Proving Temple's hypothesis for ¹A′, ³A′ and ³A″ in LiH₂³⁺ (triangle with sides R and 3R/2 at 90°, R = 1.25 bohr)

Two electrons move in the continuum around fixed nuclei: Li is a distance R from H(1) and H(2) is 3R/2 from it, at an angle of 90°, where R = 1.25. In atomic units Ĥ = h₁ + h₂ + 1/r₁₂, with h = −∇²/2 − 3/r_Li − 1/r_H(1) − 1/r_H(2). Energies omit the nuclear repulsion, 3/1.25 + 1/1.875 + 3/2.253 ≈ 4.265. The point group is Cs, with Li at (0.63, 0, 0), H(1) at (−0.38, −0.75, 0) and H(2) at (−1.50, 0.75, 0). In each of the sectors ¹A′ (totally symmetric), ³A′ and ³A″ (transforming like z), the levels are E₀ ≤ E₁ ≤ …, with each multiplet counted once. How much repulsion must a bound on E₁ keep for Temple's inequality to bound E₀?

Bounds are rounded outwards (lower ones and ρ down, upper ones up). Gaps and widths come from the printed numbers, and the gaps are rounded up.

For a normalized ψ of K symmetrized correlated Gaussians, λ = ⟨Ĥ⟩ is an upper bound and r = (Ĥ − λ)ψ is the residual. If λ < ρ ≤ E₁, then (Ĥ − E₀)(Ĥ − ρ) ≥ 0, which gives Temple's E₀ ≥ λ − ‖r‖²/(ρ − λ). Even with half its kinetic energy, h is certified to stay above −11. So with T the electrons' kinetic energy and any s > 0, Ĥ + c ≥ (T + s)/2 for c = 22 + s/2. Dividing the product by Ĥ + c discounts the residual's short wavelengths, and gives the weighted bound E₀ ≥ λ − μ(ρ + c)/(ρ − λ) for a certified μ ≥ 2⟨r|(T + s)⁻¹|r⟩. Both norms are rounded up far enough to cover the rounding of λ.

The states of h below −0.94 are counted by the eigenvalues above 1 of its Birman–Schwinger kernel. Expanding that in 1518 Sturmians, with a bound on the rest, shows that eigenvalue number 15 is at most 0.964, so there are only 14: 10×a′ + 4×a″. Gaussian orbitals |i⟩ approximate those, and 8×a′ + 3×a″ more, marked °, allow for correlation. Bounds on their residuals prove h ≥ Σ eᵢ|i⟩⟨i| − 0.94(1 − P), where P projects on all 25. These are the main ones used below, with their radius about the centre of charge, their mean inverse distance from each kind of centre (which shows where they sit) and their e:

orbital | √⟨r²⟩ | ⟨1/r_Li⟩ | ⟨1/r_H(1)⟩ | ⟨1/r_H(2)⟩ | e
1a′ | 0.824 | 2.98 | 0.84 | 0.45 | −5.763
2a′ | 1.29 | 0.90 | 1.32 | 0.68 | −2.846
3a′ | 1.59 | 0.75 | 0.76 | 0.75 | −2.336
1a″ | 1.58 | 0.84 | 0.67 | 0.44 | −2.153
4a′ | 2.1 | 0.82 | 0.51 | 0.36 | −1.913
5a′ | 2.1 | 0.65 | 0.54 | 0.90 | −1.672
2a″ | 2.5 | 0.50 | 0.48 | 0.49 | −1.322
7a′ | 2.9 | 0.46 | 0.50 | 0.38 | −1.259
3a″ | 2.6 | 0.46 | 0.47 | 0.38 | −1.222
9a′ | 3.3 | 0.41 | 0.41 | 0.35 | −1.134
4a″ | 3.4 | 0.42 | 0.37 | 0.29 | −1.082
16a′° | 2.3 | 1.05 | 0.90 | 0.53 | −0.287
18a′° | 1.2 | 2.50 | 1.60 | 0.56 | 1.383

Without repulsion a configuration has its bare energy, the sum of its e. A state with an electron outside P is only known to lie above −5.763 − 0.94 = −6.703, a ceiling on every bound from these orbitals. Bazley's projection restores part of the repulsion: by Cauchy–Schwarz, 1/r₁₂ is at least the operator that is (Q r₁₂ Q)⁻¹ on a set Q of configurations and 0 elsewhere, so that replacement lowers every level. A bound is set either by an eigenvalue of the matrix inside Q or by something left outside. Q starts from the lowest two configurations. Each later step adds the lowest one outside if that holds the bound down, and otherwise the one that gains most at that step. The first few give a certificate: with their bare energies D on a diagonal and a rounded matrix M ≥ Q r₁₂ Q, completing squares in D + M⁻¹ − x leaves as many negative ones as there are eigenvalues below x. That is done with the exact M⁻¹ and shown rounded, without terms under 0.0005, and rounding M and x can leave it a little below the table's row for the same configurations. The conclusions use each table's last row, and not these short certificates. Each table also shows how far below λ the two bounds on E₀ fall with that ρ, rounded up.

¹A′ has 18·19/2 (a′⊗a′) + 7·8/2 (a″⊗a″) = 199 configurations. With K = 256 (54 s), λ = −9.8205070, ‖r‖² = 0.314, s = 5, c = 24.5 and μ = 1.31×10⁻⁶.

added to Q | its bare energy | ρ set by | ρ | ρ − λ | Temple gap | weighted gap
nothing |  | 1a′ 2a′ | −8.609 | 1.2115070 | 0.260 | 0.0000172
(1a′)² | −5.763 − 5.763 = −11.526 | 1a′ 2a′ | −8.609 | 1.2115070 | 0.260 | 0.0000172
1a′ 2a′ | −5.763 − 2.846 = −8.609 | 1a′ 3a′ | −8.099 | 1.7215070 | 0.183 | 0.0000125
1a′ 3a′ | −5.763 − 2.336 = −8.099 | Q's matrix | −7.919 | 1.9015070 | 0.166 | 0.0000115
1a′ 5a′ | −5.763 − 1.672 = −7.435 | Q's matrix | −7.907 | 1.9135070 | 0.165 | 0.0000114
1a′ 18a′° | −5.763 + 1.383 = −4.380 | Q's matrix | −7.898 | 1.9225070 | 0.164 | 0.0000114
1a′ 7a′ | −5.763 − 1.259 = −7.022 | Q's matrix | −7.889 | 1.9315070 | 0.163 | 0.0000113
all 199 |  | Q's matrix | −7.824 | 1.9965070 | 0.158 | 0.0000110

Dropping the repulsion already gives ρ > λ. For the first three, with x = −7.92:

rows of M | rows of M⁻¹, to four decimals | diagonal of D + M⁻¹ − x
0.736  −0.160  0.014 | 1.3910  0.1487  0.0024 | −2.2150
−0.160  1.499  −0.158 | 0.1487  0.6898  0.0644 | 0.0008
0.014  −0.158  1.659 | 0.0024  0.0644  0.6089 | 0.4299

The quadratic form is about −2.215(v₁ − 0.067v₂ − 0.001v₃)² + 0.430(v₃ + 0.150v₂)² + 0.0011v₂². Outside Q nothing is below 1a′ 4a′ at −7.676, so E₁ ≥ −7.92, against the table's −7.919.

³A′ has 18·17/2 (a′⊗a′) + 7·6/2 (a″⊗a″) = 174 configurations. With K = 256 (53 s), λ = −7.924594, ‖r‖² = 0.350, s = 5, c = 24.5 and μ = 1.03×10⁻⁵.

added to Q | its bare energy | ρ set by | ρ | ρ − λ | Temple gap | weighted gap
nothing |  | 1a′ 3a′ | −8.099 | −0.174406 | no bound | no bound
1a′ 2a′ | −5.763 − 2.846 = −8.609 | Q's matrix | −7.989 | −0.064406 | no bound | no bound
1a′ 3a′ | −5.763 − 2.336 = −8.099 | 1a′ 4a′ | −7.676 | 0.248594 | 1.41 | 0.000698
1a′ 4a′ | −5.763 − 1.913 = −7.676 | Q's matrix | −7.518 | 0.406594 | 0.861 | 0.000431
1a′ 9a′ | −5.763 − 1.134 = −6.897 | Q's matrix | −7.508 | 0.416594 | 0.841 | 0.000421
1a′ 16a′° | −5.763 − 0.287 = −6.050 | Q's matrix | −7.499 | 0.425594 | 0.823 | 0.000412
3a′ 4a′ | −2.336 − 1.913 = −4.249 | Q's matrix | −7.495 | 0.429594 | 0.815 | 0.000408
all 174 |  | Q's matrix | −7.469 | 0.455594 | 0.769 | 0.000386

In this order it takes two configurations to lift ρ above λ. For the first three, with x = −7.519:

rows of M | rows of M⁻¹, to four decimals | diagonal of D + M⁻¹ − x
1.612  −0.135  −0.139 | 0.6282  0.0460  0.0459 | −0.4618
−0.135  1.746  0.096 | 0.0460  0.5778  −0.0272 | −0.0022
−0.139  0.096  1.806 | 0.0459  −0.0272  0.5587 | 0.4017

The quadratic form is about −0.462(v₁ − 0.100v₂ − 0.099v₃)² + 0.406(v₃ − 0.056v₂)² + 0.0011v₂². Outside Q nothing is below 1a′ 5a′ at −7.435, so E₁ ≥ −7.519, against the table's −7.518.

³A″ has 18·7 (a′⊗a″) = 126 configurations. With K = 256 (79 s), λ = −7.224562, ‖r‖² = 0.390, s = 5, c = 24.5 and μ = 2.08×10⁻⁵.

added to Q | its bare energy | ρ set by | ρ | ρ − λ | Temple gap | weighted gap
nothing |  | 1a′ 2a″ | −7.085 | 0.139562 | 2.80 | 0.002596
1a′ 1a″ | −5.763 − 2.153 = −7.916 | 1a′ 2a″ | −7.085 | 0.139562 | 2.80 | 0.002596
1a′ 2a″ | −5.763 − 1.322 = −7.085 | 1a′ 3a″ | −6.985 | 0.239562 | 1.63 | 0.001521
1a′ 3a″ | −5.763 − 1.222 = −6.985 | 1a′ 4a″ | −6.845 | 0.379562 | 1.03 | 0.000968
1a′ 4a″ | −5.763 − 1.082 = −6.845 | ceiling | −6.703 | 0.521562 | 0.748 | 0.000710

Dropping the repulsion already gives ρ > λ. For the first three, with x = −6.678:

rows of M | rows of M⁻¹, to four decimals | diagonal of D + M⁻¹ − x
1.601  −0.262  −0.004 | 0.6354  0.0658  0.0024 | −0.6026
−0.262  2.531  −0.054 | 0.0658  0.4021  0.0086 | −0.0049
−0.004  −0.054  2.546 | 0.0024  0.0086  0.3930 | 0.0860

The quadratic form is about −0.603(v₁ − 0.109v₂ − 0.004v₃)² + 0.0860(v₃ + 0.103v₂)² + 0.0014v₂². Outside Q nothing is below 1a′ 4a″ at −6.845, so E₁ ≥ −6.845.

Below, E₀ is enclosed by λ and the smallest gap. Separate Ritz calculations bound E₁ from above. The width of E₀'s enclosure is given relative to the ionization energy (the ion's ground energy, from a separate trial function, less this level's upper bound: −5.762 + 9.820 = 4.058 for ¹A′, −5.762 + 7.924 = 2.162 for ³A′, −5.762 + 7.224 = 1.462 for ³A″).

sector | leading configurations of E₀ → E₁ (uncertified) | E₀ | width | E₁ | E₁ − E₀
¹A′ | (1a′)² (96%) → 1a′ 2a′ (87%) | [−9.8205180, −9.8205070] | 0.00027% | [−7.824, −7.784] | [1.996, 2.037]
³A′ | 1a′ 2a′ (96%) → 1a′ 3a′ (93%) | [−7.924980, −7.924594] | 0.018% | [−7.469, −7.457] | [0.455, 0.468]
³A″ | 1a′ 1a″ (94%) → not identified | [−7.225272, −7.224562] | 0.049% | [−6.703, −6.611] | [0.521, 0.615]

The second Ritz value of ψ's Gaussians, −7.438 in ³A′, is above E₁ and would be a false ρ. The lowest triplet is ³A′, as the same methods give ³A″ ≥ −7.225272.